Metropolis dynamics of an Ising chain with second-neighbour coupling

Each site of an infinite chain has a spin + or −. A configuration's weight has a factor 1/3 for each pair of equal neighbours, 1/2 for each equal pair at distance 2 and 2 for each + spin. Each site flips at the rate min(1, new weight/old weight). Bound the generator's gap Δ in equilibrium.

All bounds are rounded outwards (lower ones down, upper ones up), and the certificate's g − Σa is rounded down. The percentage width comes from the printed bounds, as does the percentage after “at least”, which is rounded down.

Minus the generator is H = Σhᵢ, where hᵢ flips site i (the dot), and is a projector times the sum g of its two rates:
context | + → − | − → + | g
++·++ | 1 | 1/18 | 19/18
++·+− −+·++ | 1 | 2/9 | 11/9
++·−+ +−·++ | 1 | 1/2 | 3/2
++·−− +−·+− −+·−+ −−·++ | 1/2 | 1 | 3/2
+−·−+ | 2/9 | 1 | 11/9
+−·−− −−·−+ | 1/18 | 1 | 19/18
−+·+− | 1 | 8/9 | 17/9
−+·−− −−·+− | 1/8 | 1 | 9/8
−−·−− | 1/72 | 1 | 73/72

Path coupling gives Δ ≥ κ if a one-site difference between two copies always heals faster, by κ, than it spreads. It spreads to a neighbour at the difference of that neighbour's two flip rates. The worst contexts, one for each net rate:
context | healing rate | spreading rates at offsets −2,−1,1,2 | net
−++−·−++− | 11/9 | 3/8, 7/9, 7/9, 3/8 | −13/12
−+−+·++−− | 11/9 | 2/3, 7/9, 1/2, 3/8 | −79/72
+++−·−++− | 11/9 | 1/2, 7/9, 7/9, 3/8 | −29/24
+−++·+−+− | 11/9 | 1/2, 1/2, 7/9, 2/3 | −11/9
+++−·−+++ | 11/9 | 1/2, 7/9, 7/9, 1/2 | −4/3
So it fails.

On 2 free sites (in parentheses) between fixed ones, the slowest blocks of H are
++(++,+−,−+,−−)−+ (and 1 more with this spectrum): [[36,−18,−18,0], [−9,18,0,−9], [−4,0,8,−4], [0,−18,−18,36]]/18, characteristic polynomial x(x − 2)(9x² − 31x + 17), eigenvalues 0, (31 − √349)/18, 2, (31 + √349)/18
++(++,+−,−+,−−)−− (and 1 more with this spectrum): [[27,−9,−18,0], [−18,27,0,−9], [−4,0,5,−1], [0,−18,−18,36]]/18, characteristic polynomial x(72x³ − 380x² + 602x − 275), eigenvalues 0, 0.798, 1.76, 2.72
+−(++,+−,−+,−−)+− (and 1 more with this spectrum): [[144,−72,−72,0], [−64,80,0,−16], [−36,0,45,−9], [0,−72,−72,144]]/72, characteristic polynomial x(x − 2)(72x² − 269x + 175), eigenvalues 0, 0.839, 2, 2.90
−+(++,+−,−+,−−)+−: [[36,−18,−18,0], [−4,13,0,−9], [−4,0,13,−9], [0,−18,−18,36]]/18, eigenvalues 0, 13/18, 2, 49/18

On 3 free sites, the slowest blocks of H are
++(+++,++−,+−+,+−−,−++,−+−,−−+,−−−)++: [[54,−18,−18,0,−18,0,0,0], [−1,37,0,−18,0,−18,0,0], [−1,0,37,−18,0,0,−18,0], [0,−9,−9,27,0,0,0,−9], [−1,0,0,0,37,−18,−18,0], [0,−4,0,0,−4,12,0,−4], [0,0,−9,0,−9,0,27,−9], [0,0,0,−18,0,−18,−18,54]]/18, eigenvalues 0, 0.674, (32 − √187)/18, 2.20, 2.41, …
+−(+++,++−,+−+,+−−,−++,−+−,−−+,−−−)+− (and 1 more with this spectrum): [[216,−72,−72,0,−72,0,0,0], [−16,88,0,−36,0,−36,0,0], [−16,0,68,−36,0,0,−16,0], [0,−72,−72,148,0,0,0,−4], [−36,0,0,0,144,−72,−36,0], [0,−72,0,0,−64,140,0,−4], [0,0,−72,0,−72,0,153,−9], [0,0,0,−72,0,−72,−72,216]]/72, eigenvalues 0, 0.719, 1.07, 2.26, 2.47, …

A short certificate, checked exactly, is M = 0.5{h₁,h₂} + 0.5{h₂,h₃} + {h₁,h₃} + ΣᵢΣ_P aᵢ(P) g(P) Pᵢ ≥ 0, where h = Σg(P) P, with one projector P for each context:
context | g | a₁, a₂, a₃ | g − Σa
++·++ | 19/18 | 0.25, 0.15, 0.27 | 0.385
++·+− | 11/9 | 0.25, 0.25, 0.34 | 0.382
++·−+ | 3/2 | 0.25, 0.22, 0.65 | 0.38
++·−− | 3/2 | 0.7, 0.1, 0.32 | 0.38
+−·++ | 3/2 | 0.65, 0.22, 0.25 | 0.38
+−·+− | 3/2 | 0.35, 0.32, 0.45 | 0.38
+−·−+ | 11/9 | 0.25, 0.35, 0.24 | 0.382
+−·−− | 19/18 | −0.2, 0.7, 0.17 | 0.385
−+·++ | 11/9 | 0.35, 0.25, 0.24 | 0.382
−+·+− | 17/9 | 0.6, 0.3, 0.6 | 0.388
−+·−+ | 3/2 | 0.45, 0.32, 0.35 | 0.38
−+·−− | 9/8 | 0.3, 0.1, 0.34 | 0.385
−−·++ | 3/2 | 0.32, 0.1, 0.7 | 0.38
−−·+− | 9/8 | 0.35, 0.1, 0.29 | 0.385
−−·−+ | 19/18 | 0.2, 0.7, −0.23 | 0.385
−−·−− | 73/72 | 0.1, 0.4, 0.13 | 0.383
The anticommutators have total weight 1 at each distance up to 2, as in H², and farther terms commute and have products ≥ 0. So the translates of M add up to at most H² − 0.38H, and Δ ≥ 0.38.

The transfer matrix on ++, +−, −+, −− is [[2,6,0,0], [0,0,6,2], [4,3,0,0], [0,0,12,1]]/6. From 36x⁴ − 18x³ − 16x² − 27x − 9 = 0 its top eigenvalue is 1.346, with left vector (1, 1.307, 1.519, 0.3693) and right (1, 1.013, 0.8714, 1.477). Unrounded, these give P(+++) = 0.05904, P(++−) = 0.17941, P(+−+) = 0.20172, P(+−−) = 0.11400, P(−++) = 0.17941, P(−+−) = 0.13631, P(−−+) = 0.11400, P(−−−) = 0.01611.

Upper bounds. A test function Σₓe^(ikx)uₓ gives Δ ≤ f/S, its Dirichlet form over its variance, per site. Below, [w] is 1 where the string w occurs and 0 elsewhere. For u = spin at k = 2π/3, f sums probability × rate × |change|² over one direction of each move that contributes: ++(−→+)++ 0.06514 × 1/18 × 4; ++(−→+)+− 0.04949 × 2/9 × 4; ++(−→+)−+ 0.05676 × 1/2 × 4; ++(−→+)−− 0.008020 × 1 × 4; −+(−→+)++ 0.04949 × 2/9 × 4; −+(−→+)+− 0.03760 × 8/9 × 4; −+(−→+)− 0.04922 × 1 × 4; −(−→+)− 0.01611 × 1 × 4; +−(−→+)++ 0.05676 × 1/2 × 4; +−(−→+)+− 0.04313 × 1 × 4; −−(−→+)+ 0.01411 × 1 × 4. S is the Fourier sum of the covariances at all distances, and both come from unrounded values. The best few distinct bounds from each length of string, with k the best multiple of π/2 or π/3 for each u:
u | mean | covariance at distance 0, 1, … | k | S | f | Δ ≤
spin | 0.108 | 0.988, −0.275, −0.185 | 2π/3 | 1.814 | 0.9855 | 0.544
[++] | 0.238 | 0.182, 0.00218, −0.0422 | 2π/3 | 0.24141 | 0.23027 | 0.954
[+−] | 0.316 | 0.216, −0.0997, −0.0126 | 2π/3 | 0.4106 | 0.3320 | 0.809
[++−] | 0.179 | 0.147, −0.0322, −0.0322 | 2π/3 | 0.249 | 0.278 | 1.12
[+−+] | 0.202 | 0.161, −0.0407, 0.0150 | 2π/3 | 0.2355 | 0.2179 | 0.926
[−++−] | 0.135 | 0.117, −0.0182, −0.0182, 0.0187 | 2π/3 | 0.2007 | 0.1793 | 0.894
Optimizing u on 3, 4, 5, 7, 9 sites (4, 8, 16, 64, 256 parameters, 0.8 s) gives Δ ≤ 0.5274, 0.5237, 0.5214, 0.5210, 0.5210 at k = 5π/8.

Lower bounds. Let εₘ be the least nonzero level of m consecutive terms with the worst fixed boundary. Terms more than 2 apart commute, so their products are ≥ 0, and ‖h‖ ≤ 17/9. Squaring the block and adding its translates, as Knabe did, then gives Δ ≥ (mεₘ − 2² × 17/9)/(m − 2), which no length below makes positive. More flexibly, a semidefinite program makes Σᵢⱼhᵢhⱼ/(m − |i − j|) − γΣhᵢ/m + Y⊗1 − 1⊗Y ≥ 0 on the block, where Y acts on the excited states of m − 1 terms, within each class of strings that they connect. Over all translates Y cancels and only distant products are missing, so H² ≥ γH and Δ ≥ γ.
m | largest matrix | εₘ ≥ | that boundary | unknowns in Y | γ | seconds
3 | 8 | 0.6736 | ++…++ | 96 | 0.414 | 0.09
4 | 16 | 0.7036 | +−…−+ | 448 | 0.500 | 0.2
5 | 32 | 0.6176 | −+…+− | 1920 | 0.5126 | 2
6 | 64 | 0.6265 | −+…−− | 7936 | 0.5174 | 77
7 | 128 | 0.6054 | +−…+− | – | not run | 0.1
8 | 256 | 0.5801 | −+…+− | – | not run | 0.4

What mattered at m = 5. Each version of that inequality is limited by a worst block state (uncertified), whose products at distance 0, 1, … add up to about the best γ, in units of its energy. With Y = 0 it has 15, 35, <1, 35, 15% of its energy on successive terms, whereas Y forces equal shares.
version | % of its energy in the leading contexts | products by distance | γ
Y = 0 | +−·+−: 19, −+·−+: 19, ++·−+: 12, +−·++: 12, the rest: 38 | 1.460, −0.753, −0.404, 0.011, 0.0001 | 0.314
no products beyond distance 2 | +−·+−: 16.3, −+·−+: 16.3, ++·−+: 12.3, +−·++: 12.3, the rest: 42.8 | 1.460, −0.507, −0.472 | 0.481
full | +−·+−: 17, −+·−+: 17, ++·−+: 11, +−·++: 11, the rest: 44 | 1.466, −0.494, −0.474, 0.011, 0.003 | 0.5126

So 0.5174 ≤ Δ ≤ 0.5210, a width of 0.69% of the upper bound. The level ε₈ exceeds Δ by at least 11%.